Effective mass along ∇z from the ground state's density, in an orthorhombic lattice with space group Pnnn

In the infinite continuum, H = −∇² + (∇²√ρ)/√ρ has ground state √ρ, where

ρ = 1 + 0.35 C₁ − 0.25 C₂ − 0.25 C₃
C₁ = sin x sin y
C₂ = sin x sin z
C₃ = cos x cos y cos z

The coordinates are the phases of the reciprocal basis vectors, in which ∇² = ∂x² + 1.5∂y² + 2∂z². For small k along ∇z the lowest band is φ|k|². Bound φ = m/m*, which is also a mean-field condensate's superfluid fraction at this density.

Bounds are rounded outwards (lower ones down, upper ones up). Percentages come from the printed numbers.

For periodic u, the state √ρ exp(iκ(z + u)) has energy κ²J, where J = ⟨ρ|∇(z + u)|²⟩ is a mean over the cell. The best u is exact to order κ², so φ = min J/2. Subdividing the cell proves 0.39 ≤ ρ ≤ 1.61, so φ ≥ 0.39. By Cauchy–Schwarz, any conserved current also gives a lower bound. A uniform one gives φ ≥ 1/⟨1/ρ⟩ ≥ 0.93, and straight streamlines (Leggett) the mean of each line's harmonic mean, φ ≥ 0.97. At fixed z, ρ averages to 1, so no u(z) improves on φ ≤ 1.

Any u has a residual r = ∇·ρ∇(z + u), and correcting it would lower J by exactly ⟨r (−∇·ρ∇)⁻¹ r⟩. Replacing ρ there by its extremes puts the minimum between J − R/0.39 and J − R/1.61, where R = ⟨r (−∇²)⁻¹ r⟩. These eleven waves are needed, with −∇²f = tf:

wave | t | mean square
f₁ = sin x cos z | 3 | 1/4
f₂ = cos x cos y sin z | 4.5 | 1/8
f₃ = sin y cos z | 3.5 | 1/4
f₄ = sin 2x cos y | 5.5 | 1/4
f₅ = cos 2x sin y cos z | 7.5 | 1/8
f₆ = sin 2z | 8 | 1/2
f₇ = sin 2x sin 2y sin z | 12 | 1/8
f₈ = cos 2x sin 2z | 12 | 1/4
f₉ = sin 2x cos y cos 2z | 13.5 | 1/8
f₁₀ = cos 2y sin 2z | 14 | 1/4
f₁₁ = cos 2x cos 2y sin 2z | 18 | 1/8

∇z·∇C₁ = 0, ∇z·∇C₂ = 2 f₁ and ∇z·∇C₃ = −2 f₂. So u = 0 has r = −0.5 f₁ + 0.5 f₂ and R = 0.5²×(1/4)/3 + 0.5²×(1/8)/4.5 ≈ 0.02778, giving 0.964 ≤ φ ≤ 0.992, which gains nothing from below. Next vary u in f₁ and f₂.

−∇·(C₁∇f₁) = f₃ − 2 f₅
−∇·(C₂∇f₁) = f₆ − (3/2) f₈
−∇·(C₃∇f₁) = (1/2) f₄ + (3/2) f₉
−∇·(C₁∇f₂) = (7/4) f₇
−∇·(C₂∇f₂) = (7/8) f₄ − (15/8) f₉
−∇·(C₃∇f₂) = (1/2) f₆ + (3/4) f₈ + (7/8) f₁₀ + (9/8) f₁₁

With coefficients c₁ and c₂, J = 2 + 0.25 c₁ − 0.125 c₂ + 0.75 c₁² + 0.5625 c₂². Near its minimum, u = −0.17 f₁ + 0.11 f₂ has J ≈ 1.972231 and
r = 0.01 f₁ + 0.005 f₂ + 0.0595 f₃ + 0.0028125 f₄ − 0.119 f₅ − 0.02875 f₆ − 0.067375 f₇ + 0.084375 f₈ − 0.1153125 f₉ + 0.0240625 f₁₀ + 0.0309375 f₁₁.
Then R ≈ 0.0008856 (its largest parts being 29% from f₃, 27% from f₅ and 17% from f₈), so 0.98498 ≤ φ ≤ 0.98585. The best u has the symmetry of ∇z·∇ρ, and all such waves up to a cutoff give:

symmetrized waves in u | J/2 ≤ | φ ≥ | φ ≤ | width/(1 − φ) | time
3 with t ≤ 4.5 | 0.98599 | 0.98518 | 0.98580 | 4.3% | 0.5 ms
7 with t ≤ 8 | 0.98585 | 0.98537 | 0.98574 | 2.6% | 0.4 ms
17 with t ≤ 15 | 0.985655 | 0.985622 | 0.985647 | 0.17% | 0.4 ms
39 with t ≤ 25.5 | 0.9856439 | 0.9856377 | 0.9856424 | 0.033% | 4 ms
86 with t ≤ 43.5 | 0.98564124 | 0.98564109 | 0.98564121 | 0.00084% | 2 ms

So 1.01456796 ≤ m*/m ≤ 1.01456810. Second order in ρ − 1 gives 1 − 0.02778/2, which is provably too high, by about 3.3% of 1 − φ. Along ∇x, φ lies in [0.9801, 0.9802], so that direction is heavier. Along ∇y, φ lies in [0.9783, 0.9784], so that direction is heavier.

Changing the modulation gives:

ρ | second order | certified φ
1 + 0.175 C₁ − 0.125 C₂ − 0.125 C₃ | 0.9965 | [0.9965, 0.9966]
1 − 0.25 C₂ − 0.25 C₃ | 0.9861 | [0.9859, 0.9860]
1 + 0.35 C₁ − 0.25 C₃ | 0.9965 | [0.9964, 0.9965]
1 + 0.35 C₁ − 0.25 C₂ | 0.9896 | [0.9892, 0.9893]